Closing an energy window from both sides: two C–H σ bonds and one C–O σ bond of glycolonitrile with its C2–H7 bond stretched to 2.15 Å

Glycolonitrile (C₂H₃NO, SMILES OCC#N, with its heavy atoms numbered from the left), with its C2–H7 bond stretched from 1.10 to 2.15 Å. Bond lengths in Å: O–C2 1.41; C2–H6 1.10. We keep 6 electrons in 6 localized RHF/cc-pVDZ orbitals, and freeze the other 24. Filled in the mean field: 1 = σ(O–C2), 2 = σ(C2–H6), 3 = σ(C2–H7). Empty: 4 = σ*(C2–H7), 5 = σ*(O–C2), 6 = σ*(C2–H6).

H = Σ h_pq E_pq + ½ Σ (pq|rs)(E_pq E_rs − δ_qr E_ps), where E_pq = a_p†a_q + b_p†b_q, and a and b annihilate up and down electrons. Our bounds are for this finite model, defined by these rounded integrals, with h_pq = h_qp, (pq|rs) = (qp|rs) = (rs|pq) and all others zero. Repulsion integrals under 15 were replaced by their mean field. All energies are in millihartree.
h11 = −3222, h22 = −2914, h33 = −2145, h44 = −2090, h55 = −2231, h66 = −2019, h12 = −123, h13 = −50, h14 = −21, h15 = 185, h16 = −47, h23 = −60, h24 = −42, h25 = 81, h26 = −312, h34 = −474, h35 = 12, h36 = −39, h45 = −11, h46 = 6, h56 = 35
(11|11) = 812, (11|22) = 394, (11|33) = 315, (11|44) = 360, (11|55) = 699, (11|66) = 395, (22|22) = 712, (22|33) = 332, (22|44) = 365, (22|55) = 441, (22|66) = 639, (33|33) = 443, (33|44) = 450, (33|55) = 336, (33|66) = 322, (44|44) = 487, (44|55) = 386, (44|66) = 357, (55|55) = 671, (55|66) = 437, (66|66) = 629
(15|15) = 180, (23|23) = 18, (24|24) = 22, (25|25) = 26, (26|26) = 152, (34|34) = 163, (45|45) = 23, (46|46) = 18, (56|56) = 24
(11|12) = 16, (11|14) = −15, (11|15) = 81, (11|25) = −41, (11|26) = 87, (11|34) = 118, (11|35) = −22, (11|45) = −26, (11|46) = −27, (11|56) = −16, (22|15) = −88, (22|16) = 24, (22|26) = 18, (22|34) = 128, (22|35) = 16, (22|36) = 28, (22|45) = 22, (33|14) = 18, (33|15) = −52, (33|23) = 23, (33|24) = 21, (33|26) = 59, (44|14) = 17, (44|15) = −62, (44|23) = 20, (44|24) = 18, (44|26) = 80, (55|15) = 26, (55|25) = −26, (55|26) = 106, (55|34) = 135, (55|46) = −24, (66|15) = −85, (66|16) = 18, (66|34) = 124, (66|36) = 23, (66|45) = 15
(12|25) = −15, (14|15) = −16, (15|26) = −37, (15|34) = −40, (16|56) = −15, (23|24) = 19, (23|26) = 16, (24|46) = 16, (25|56) = 20, (26|34) = 45, (35|45) = 17

We want a narrow window on the energy E of the lowest singlet. Is the lower bound or the trial state more at fault? The variational 2-RDM (two-electron reduced density matrix) lower bound, or bootstrap, is a semidefinite program. Its unknowns are the one- and two-body moments (expectation values), and it minimizes ⟨H⟩ under conditions that the true state meets. The moments that it finds, the minimizer, need not be those of any state. They can be taken real, and averaged over spin rotations. We start with the sum rules ⟨N⟩ = 6, ⟨E_pq N⟩ = 6⟨E_pq⟩ and ⟨S²⟩ = 0, and with ⟨O†O⟩ ≥ 0 for every O that removes two electrons (the P condition), adds two (Q) or moves one (G). At each step we try further conditions, going on to larger ones, up to a limit, if none gains much. We shortlist them by their results, and from that list keep the cheapest that gains at least nine tenths as much as the best. We then try some larger trial states, and take the smallest that would gain more than that condition did. As if full CI were out of reach, we allow at most 148 coefficients.

For orbital 1, say, α1 = a1†a1, β1 = b1†b1, α1′ = 1 − α1, n1 = E11, m1 = 2 − n1, S1 is its spin, and z1, s1 and d1 project on zero, single and double occupation. A configuration lists the number of electrons in each orbital. The upper bound comes from a cheap configuration-interaction (CI) trial state, here CI in the configurations 222000, 220200, 022020 and 202002, at −10544.693. Its main configurations, with their weights rounded down, are 222000 90.3%, 220200 8.3%, 202002 0.65%, 022020 0.63%. We start from the minimizer's likeliest configuration, and add others, now and later, in order of their gains in perturbation theory. Numbers are computed in floating point unless they are called proved. Proved bounds are rounded outwards. Unproved energies and gains can be off by 1 in their last digit, as we round them so that they add up. Working uses the printed numbers, an expectation value given without working uses the unrounded moments, and a 0 may be a small number rounded.

Step 1. P, Q and G give −10557.910, which leaves a gap of 13.217. We show a few of the moments, rounded, in units of 10⁻⁴. We mostly pick ones that differ a lot from the trial state's, or that a test below depends on.
moment | meaning | trial state | minimizer
d5 | σ*(O–C2) doubly occupied | 64 | 87
m1m3 | holes in σ(O–C2) times holes in σ(C2–H7) | 0 | 243
m1n4 | holes in σ(O–C2) times electrons in σ*(C2–H7) | 0 | 247
m1n5 | holes in σ(O–C2) times electrons in σ*(O–C2) | 256 | 351
S4·S5 | spin correlation of σ*(C2–H7) and σ*(O–C2) | 0 | 8
E51E43 | electrons from σ(O–C2) to σ*(O–C2) and from σ(C2–H7) to σ*(C2–H7) | 0 | 648
E62E43 | electrons from σ(C2–H6) to σ*(C2–H6) and from σ(C2–H7) to σ*(C2–H7) | 0 | −831
Against the trial state, the minimizer changes the terms of H that move no electrons by +17.24. Among the others, it saves most on moving two electrons from σ(C2–H6) and σ(C2–H7) to σ*(C2–H7) and σ*(C2–H6) (−7.48), then two electrons from σ(O–C2) and σ(C2–H7) to σ*(C2–H7) and σ*(O–C2) (−5.18), then two electrons from σ(O–C2) and σ(C2–H6) to σ*(O–C2) and σ*(C2–H6) (−4.29).
With K = n4 + n5 + n6 electrons excited, ⟨K(K − 1)⟩/⟨K⟩ would be 1 for double excitations alone. It is 1.00 in the trial state and 1.47 in the minimizer, whose excitations come in larger bunches.

Erdahl's T1 condition is ⟨O†O + OO†⟩ ≥ 0 for any sum O of products of three annihilators. The three-body terms cancel. T2 is like T1, but for products of a creator followed by two annihilators. The negative eigenvalues of the whole T1 matrix, over spin orbitals, add up to −1360 in those units, with most weight on products of the orbitals 234 (7%), 236 (7%), 145 (6%) and 156 (6%). Those of T2 add up to −6438, led by 4†26 (3%), 3†14 (3%), 2†34 (3%) and 6†34 (2%).

To find the numbered tests, we scan thousands of simple inequalities at the minimizer, and pick a few that it breaks, favouring short ones with a large estimated gain.

(1) The spin of σ*(C2–H7) can couple to σ*(O–C2) only while that holds one electron, and S4·S5 is −¾ in a singlet and ¼ in a triplet. So S4·S5 ≤ ¼ s5.
⟨¼ s5 − S4·S5⟩ = ¼(15) − 8 = −4.25, which is impossible. The trial state gives 0.

(2) An odd number of electrons in σ(O–C2), σ*(C2–H7) and σ*(O–C2) leaves a net spin. With Y = m1 − n4 − n5 + 1 and T = S1 + S4 + S5, Y + 2Tz is odd, so its square is at least 1, and averaging over rotations gives 3Y² + 4T² ≥ 3.
⟨Y²⟩ = ⟨1 + 3 m1 − n4 − n5 + 2 z1 + 2 d4 + 2 d5 − 2 m1n4 − 2 m1n5 + 2 n4n5⟩ = 10000 + 3(193) − 1856 − 188 + 2(82) + 2(916) + 2(87) − 2(247) − 2(351) + 2(203) = 9915
⟨T²⟩ = ⟨¾ s1 + ¾ s4 + ¾ s5 + 2 S1·S4 + 2 S1·S5 + 2 S4·S5⟩ = ¾(29) + ¾(24) + ¾(15) + 2(−13) + 2(−12) + 2(8) = 17
⟨3Y² + 4T² − 3⟩ = 3(9915) + 4(17) − 30000 = −187, which is impossible. The trial state gives 0.

Braces limit O to some orbitals. Three sets in braces give the orbitals for each of O's three factors. Doublet or quartet limits O to that spin. We can ask that a few orbitals have a positive reduced density matrix, with only the electron numbers and spins that the other orbitals can complete. Its higher moments are new unknowns, shared with any other condition on those orbitals.
A condition's cost is its number of Lagrange multipliers: one for an equation or inequality, and r(r + 1)/2 for each spin block with r rows, which makes 2034 for P, Q and G. Its least eigenvalue is that of its matrix at the current minimizer, in the moments' units, with a row for each distinct product of operators. Its gain is the rise in the bound when we add it and solve again. A density matrix has a row for each allowed state. Higher moments are chosen to make the least eigenvalue as large as possible, even where kept conditions share them.
To search for good orbitals for a type of condition, we estimate the gains of many choices, solve with up to three of the most promising, and list the best. Other candidates may just take the orbitals of a numbered test. In all we solve with 9 conditions, and list 7.
condition | cost | least eigenvalue | gain
(2) alone | 1 | – | 0.016
density matrix of {4,5} | 15 | −3.0 | 0.031
(2) for every choice of orbitals | 20 | – | 0.036
(1) for every choice of orbitals | 30 | – | 0.018
T1 on {2,3,6} | 37 | −12 | 0.142
quartet T2 on {2,3,4,5}†{2,4,6}{3,4,6} | 300 | −35 | 0.739
density matrices of {1,5,6}, {2,3,4} and {2,4,6} | 315 | −3.0 | 0.806
We keep quartet T2 on {2,3,4,5}†{2,4,6}{3,4,6}, and the gap falls to 12.478.

We can also lower the upper bound. The trial state has 4 coefficients, one for each spin-adapted configuration, and we try some with more.
trial state | coefficients | fall in energy
the same CI with 211101 and 020220 added | 7 | 3.571
the same CI with 211101, 020220, 112011, 200202, 121110, 121200, 220101 and 022110 added | 15 | 8.877
CI with a fixed number of electrons in each group of orbitals (2 in {1,5}, 2 in {2,6}, 2 in {3,4}) | 37 | 8.496
CI with at most two singly occupied orbitals | 110 | 5.754
We move to the same CI with 211101 and 020220 added, at −10548.264, and the gap falls to 8.907.

Step 2.
moment | meaning | trial state | minimizer
d5 | σ*(O–C2) doubly occupied | 73 | 86
m1n4 | holes in σ(O–C2) times electrons in σ*(C2–H7) | 26 | 231
m1n5 | holes in σ(O–C2) times electrons in σ*(O–C2) | 293 | 349
n4n5 | electrons in σ*(C2–H7) times electrons in σ*(O–C2) | 26 | 218
E51E43 | electrons from σ(O–C2) to σ*(O–C2) and from σ(C2–H7) to σ*(C2–H7) | 0 | 663
⟨K(K − 1)⟩/⟨K⟩ is 1.32, against 1.03 in the trial state.

The negative eigenvalues of T1 add up to −888, led by 134 (8%), 156 (8%), 234 (6%) and 345 (6%). Those of T2 add up to −4149, led by 3†14 (4%), 4†35 (4%), 2†15 (3%) and 1†26 (3%).

(3) This tests the amplitude for moving a pair from σ(C2–H6) to σ*(C2–H6) with the T1 operators u = a1b1a5, v = a2b2a5 and w = a5a6b6, writing (u,v) for ⟨u†v + vu†⟩.
(u,u) = ⟨α1β1α5 + α1′β1′α5′⟩ = ⟨½ n5 + z1 − ½ m1n5⟩ = ½(188) + 81 − ½(349) = 0.5
(v,v) = ⟨α2β2α5 + α2′β2′α5′⟩ = ⟨½ n5 + z2 − ½ m2n5⟩ = ½(188) + 88 − ½(107) = 128.5
(w,w) = ⟨α5α6β6 + α5′α6′β6′⟩ = ⟨1 − ½ n5 − n6 + d6 + ½ n5n6⟩ = 10000 − ½(188) − 191 + 81 + ½(94) = 9843
(u,v) = ⟨a2†b2†b1a1⟩ = ⟨½ E21²⟩ = ½(34) = 17
(u,w) = ⟨a6†b6†b1a1⟩ = ⟨½ E61²⟩ = ½(80) = 40
(v,w) = ⟨a6†b6†b2a2⟩ = ⟨½ E62²⟩ = ½(−1767) = −883.5
For O = 20u − 7v − w, (O,O) = 400(0.5) + 49(128.5) + 9843 − 280(17) − 40(40) + 14(−883.5) = −2389.5, which is impossible. The trial state gives 6004. Mixing in 2389.5/8393.5 ≈ 28% of the trial state would repair it, so alone it can close at most that much of the gap.

(4) The spin of σ*(O–C2) can't pair fully with σ(O–C2) and σ(C2–H7) at once. They have spin j ≤ 1, and its product with a spin ½ is at least −(j + 1)/2. So S5·(S1 + S3) ≥ −s5.
⟨s5 + S1·S5 + S3·S5⟩ = 16 + (−12) + (−8) = −4, which is impossible. The trial state gives 0.

T2′ extends T2 by letting each of its two squares add its own single annihilators, on any of the same orbitals, to O.
We solve with 13 conditions, and list 7.
condition | cost | least eigenvalue | gain
(3) alone | 1 | – | 0.039
(4) alone | 1 | – | 0.008
T2′ on {4,5} | 81 | −9.5 | 0.014
density matrix of {1,3,5} | 105 | −1.3 | 0.131
density matrices of {1,5,6}, {2,3,4} and {2,4,6} | 315 | −1.3 | 0.251
T2 on {1,2,6} | 423 | −9.0 | 0.111
quartet T2 on {1,2,3,4,5,6}†{1,5,6}{2,5,6} | 666 | −20 | 0.526
We keep quartet T2 on {1,2,3,4,5,6}†{1,5,6}{2,5,6}, and the gap falls to 8.381.

trial state | coefficients | fall in energy
the same CI with 200202 and 112011 added | 10 | 3.031
the same CI with 200202, 112011, 121110 and 121200 added | 13 | 4.615
CI with a fixed number of electrons in each group of orbitals (2 in {1,5}, 2 in {2,6}, 2 in {3,4}) | 37 | 4.925
CISD (up to two electrons moved from 222000) | 55 | 2.716
We move to the same CI with 200202 and 112011 added, at −10551.295, and the gap falls to 5.350.

Step 3.
moment | meaning | trial state | minimizer
m1m3 | holes in σ(O–C2) times holes in σ(C2–H7) | 26 | 192
m1n4 | holes in σ(O–C2) times electrons in σ*(C2–H7) | 26 | 201
m3n5 | holes in σ(C2–H7) times electrons in σ*(O–C2) | 26 | 188
E31 | an electron from σ(O–C2) to σ(C2–H7) | 0 | 115
E51E43 | electrons from σ(O–C2) to σ*(O–C2) and from σ(C2–H7) to σ*(C2–H7) | 0 | 665
Against the trial state, the minimizer changes the terms of H that move no electrons by +7.81. Among the others, it saves most on moving two electrons from σ(O–C2) and σ(C2–H7) to σ*(C2–H7) and σ*(O–C2) (−5.32).
⟨K(K − 1)⟩/⟨K⟩ is 1.24, against 1.05 in the trial state.

The negative eigenvalues of T1 add up to −409, led by 345 (10%), 134 (9%), 234 (8%) and 156 (8%). Those of T2 add up to −1929, led by 3†14 (6%), 4†35 (6%), 4†34 (4%) and 3†34 (4%).

(5) This tests the amplitude for moving an electron from σ(C2–H7) to σ*(C2–H7) with the T1 operators u = a1b3a5, v = a1a4b5 and w = a1b4a5.
(u,u) = ⟨α1β3α5 + α1′β3′α5′⟩ = ⟨½ n5 + ¼ m1m3 − ¼ m1n5 − ¼ m3n5 − ⅓ S1·S3 + ⅓ S1·S5 − ⅓ S3·S5⟩ = 5
(v,v) = ⟨α1α4β5 + α1′α4′β5′⟩ = ⟨½ m1 − ¼ m1n4 − ¼ m1n5 + ¼ n4n5 + ⅓ S1·S4 − ⅓ S1·S5 − ⅓ S4·S5⟩ = 4
(w,w) = ⟨α1β4α5 + α1′β4′α5′⟩ = ⟨½ m1 − ¼ m1n4 − ¼ m1n5 + ¼ n4n5 − ⅓ S1·S4 + ⅓ S1·S5 − ⅓ S4·S5⟩ = 4
(u,v) = ⟨−a4†b5†b3a5⟩ = ⟨−⅙ E43n5 − ⅓ E53E45⟩ = 6
(u,w) = ⟨−b4†b3α1′ + b4†b3α5⟩ = ⟨−⅓ E43m1 + ⅓ E43n5 + ⅙ E41E13 + ⅙ E53E45⟩ = −2
(v,w) = ⟨−a4†b5†b4a5⟩ = ⟨⅔ S4·S5⟩ = 5
For O = u − v + w, (O,O) = 5 + 4 + 4 − 2(6) + 2(−2) − 2(5) = −13, which is impossible. The trial state gives 3.1.

We solve with 12 conditions, and list 6.
condition | cost | least eigenvalue | gain
T1 on {1}{5}{3,4} | 13 | −5.3 | 0.021
T1 on {1,3,4,5} | 220 | −22 | 0.196
density matrices of {1,5,6}, {2,3,4} and {2,4,6} | 315 | −0.17 | 0.076
T2 on {3,4,5} | 423 | −18 | 0.047
T2′ on {3,4,5} | 606 | −21 | 0.058
T1 on {1,2,3,4,5} | 875 | −24 | 0.449
We keep T1 on {1,2,3,4,5}, and the gap falls to 4.901.

trial state | coefficients | fall in energy
the same CI with 121110, 121200, 220101, 022110, 110211, 202020, 002022 and 202200 added | 20 | 3.104
CI with a fixed number of electrons in each group of orbitals (2 in {1,5}, 2 in {2,6}, 2 in {3,4}) | 37 | 1.894
multireference CISD (up to two electrons moved from 222000 or 220200) | 85 | 3.501
multireference CISD (up to two electrons moved from 222000, 220200 or 022020) | 112 | 3.790
We move to the same CI with 121110, 121200, 220101, 022110, 110211, 202020, 002022 and 202200 added, at −10554.399, and the gap falls to 1.797.

Step 4.
moment | meaning | trial state | minimizer
m1m2 | holes in σ(O–C2) times holes in σ(C2–H6) | 9 | 51
m1n6 | holes in σ(O–C2) times electrons in σ*(C2–H6) | 9 | 52
m3n4 | holes in σ(C2–H7) times electrons in σ*(C2–H7) | 3589 | 3651
m3n5 | holes in σ(C2–H7) times electrons in σ*(O–C2) | 37 | 75
E41E53 | electrons from σ(O–C2) to σ*(C2–H7) and from σ(C2–H7) to σ*(O–C2) | −298 | −437

The negative eigenvalues of T1 add up to −147, led by 345 (11%), 126 (9%), 234 (8%) and 346 (7%). Those of T2 add up to −716, led by 4†34 (6%), 3†34 (5%), 6†34 (4%) and 6†26 (3%).

(6) This tests the amplitude for moving an electron from σ*(C2–H7) to σ*(C2–H6) with the T1 operators u = a3a4a5, v = a1a3a5 and w = a3a5a6.
(u,u) = ⟨α3α4α5 + α3′α4′α5′⟩ = ⟨½ m3 − ¼ m3n4 − ¼ m3n5 + ¼ n4n5 + ⅓ S3·S4 + ⅓ S3·S5 + ⅓ S4·S5⟩ = 2
(v,v) = ⟨α1α3α5 + α1′α3′α5′⟩ = ⟨½ n5 + ¼ m1m3 − ¼ m1n5 − ¼ m3n5 + ⅓ S1·S3 + ⅓ S1·S5 + ⅓ S3·S5⟩ = 1
(w,w) = ⟨α3α5α6 + α3′α5′α6′⟩ = ⟨½ m3 − ¼ m3n5 − ¼ m3n6 + ¼ n5n6 + ⅓ S3·S5 + ⅓ S3·S6 + ⅓ S5·S6⟩ = 895
(u,v) = ⟨a4†a1α3′ − a4†a1α5⟩ = ⟨⅙ E41m3 − ⅙ E41n5 + ⅙ E43E31 + ⅙ E51E45⟩ = 0
(u,w) = ⟨a6†a4α3′ − a6†a4α5⟩ = ⟨⅙ E64m3 − ⅙ E64n5 + ⅙ E63E34 + ⅙ E54E65⟩ = 54
(v,w) = ⟨−a6†a1α3′ + a6†a1α5⟩ = ⟨−⅙ E61m3 + ⅙ E61n5 − ⅙ E63E31 − ⅙ E51E65⟩ = −15
For O = 16u − 7v − w, (O,O) = 256(2) + 49(1) + 895 − 224(0) − 32(54) + 14(−15) = −482, which is impossible. The trial state gives 119.

We solve with 19 conditions, and list 9. From a long list like this one we also drop some at random, but never the best of all.
condition | cost | least eigenvalue | gain
(6) with any coefficients | 6 | −1.6 | 0.007
T1 on {3}{5}{1,4,6} | 27 | −1.6 | 0.007
T2 on {1,2} | 39 | 11 | 0.000
T1 on {1,3,4,5} | 220 | 0.19 | 0.000
quartet T2 on {2,3,4,6} | 300 | −3.0 | 0.070
density matrices of {1,2,3,5} and {2,3,4,6} | 1720 | −0.18 | 0.349
T2 on {2,3,4,6} | 2380 | −4.9 | 0.109
all of T1 | 2695 | −7.5 | 0.396
T2 on {1,2,3,4,6}†{3,4,6}{2,3,4,6} | 3315 | −5.8 | 0.139
The last addition has cut the gain of T1 on {1,3,4,5} from 0.196 to 0.000. We keep all of T1, and the gap falls to 1.401.

trial state | coefficients | fall in energy
the same CI with 112020 and 210201 added | 22 | 0.192
the same CI with 112020, 210201, 112002 and 011121 added | 25 | 0.313
multireference CISD (up to two electrons moved from 222000, 220200 or 202002) | 112 | 0.681
CISDT (up to three electrons moved from 222000) | 120 | −3.265
We move to multireference CISD (up to two electrons moved from 222000, 220200 or 202002), at −10555.080, and the gap falls to 0.720.

Step 5.
moment | meaning | trial state | minimizer
m2n5 | holes in σ(C2–H6) times electrons in σ*(O–C2) | 16 | 32
n4n5 | electrons in σ*(C2–H7) times electrons in σ*(O–C2) | 41 | 59
n4n6 | electrons in σ*(C2–H7) times electrons in σ*(C2–H6) | 50 | 31
E51E43 | electrons from σ(O–C2) to σ*(O–C2) and from σ(C2–H7) to σ*(C2–H7) | 540 | 647
E62E43 | electrons from σ(C2–H6) to σ*(C2–H6) and from σ(C2–H7) to σ*(C2–H7) | −686 | −760
Against the trial state, the minimizer changes the terms of H that move no electrons by +1.22. Among the others, it saves most on moving two electrons from σ(O–C2) and σ(C2–H7) to σ*(C2–H7) and σ*(O–C2) (−0.85), then two electrons from σ(C2–H6) and σ(C2–H7) to σ*(C2–H7) and σ*(C2–H6) (−0.66), then a pair from σ(O–C2) to σ*(O–C2) (−0.33).

The whole T1 matrix has hardly any negative part. The negative eigenvalues of T2 add up to −150, led by 4†34 (20%), 3†34 (16%), 4†44 (5%) and 6†26 (5%).

We solve with 10 conditions, and list 6.
condition | cost | least eigenvalue | gain
T1 on {1,2,3,4,6} | 875 | 0.05 | 0.000
density matrices of {1,3,4,5} and {2,3,4,6} | 1720 | −0.07 | 0.086
density matrices of {1,2,3,5} and {2,3,4,6} | 1720 | −0.06 | 0.089
T2 on {1,3,4,5} | 2380 | −0.22 | 0.001
quartet T2 | 4095 | −0.94 | 0.035
T2′ on {1,2,3,4,5,6}†{2,3,4}{3,4,5,6} | 10263 | −18 | 0.312
We keep T2′ on {1,2,3,4,5,6}†{2,3,4}{3,4,5,6}, and the gap falls to 0.408.

trial state | coefficients | fall in energy
the same CI with 011121, 000222 and 020121 added | 116 | 0.092
the same CI with 011121, 000222, 020121, 021120, 010221, 012021, 002220 and 011220 added | 121 | 0.108
The condition gained more, so the trial state stays.

We stop here, at our limit of five steps.

These five additions cost 14799. Leaving out each addition in turn would lose 0.000, 0.000, 0.000, 0.159 and 0.312. So T1 on {1,2,3,4,5}, for one, could now be dropped. For comparison, with the last trial state, P, Q and G would leave 0.722 with all of T1 at a cost of 2695, or 0.171 with all of T2′ at a cost of 30201.

For the conditions that we kept, the Lagrange multipliers write H as a constant plus terms with nonnegative expectation values (a sum-of-squares certificate, too long to print). Rounding them and the trial state, checking in exact arithmetic and rounding the result outwards proves −10555.489 ≤ E ≤ −10555.079.
Evaluating the certificate in the trial state shows where the remaining gap is, rounded so as to add up: 0.011 in P, 0.024 in Q, 0.218 in G, 0.003 in quartet T2 on {1,2,3,4,5,6}†{1,5,6}{2,5,6}, 0.063 in all of T1 and 0.089 in T2′ on {1,2,3,4,5,6}†{2,3,4}{3,4,5,6}. The other conditions have under 0.001 each. Full CI, which is affordable here, gives −10555.194, so 0.114 of the gap is the trial state's own error.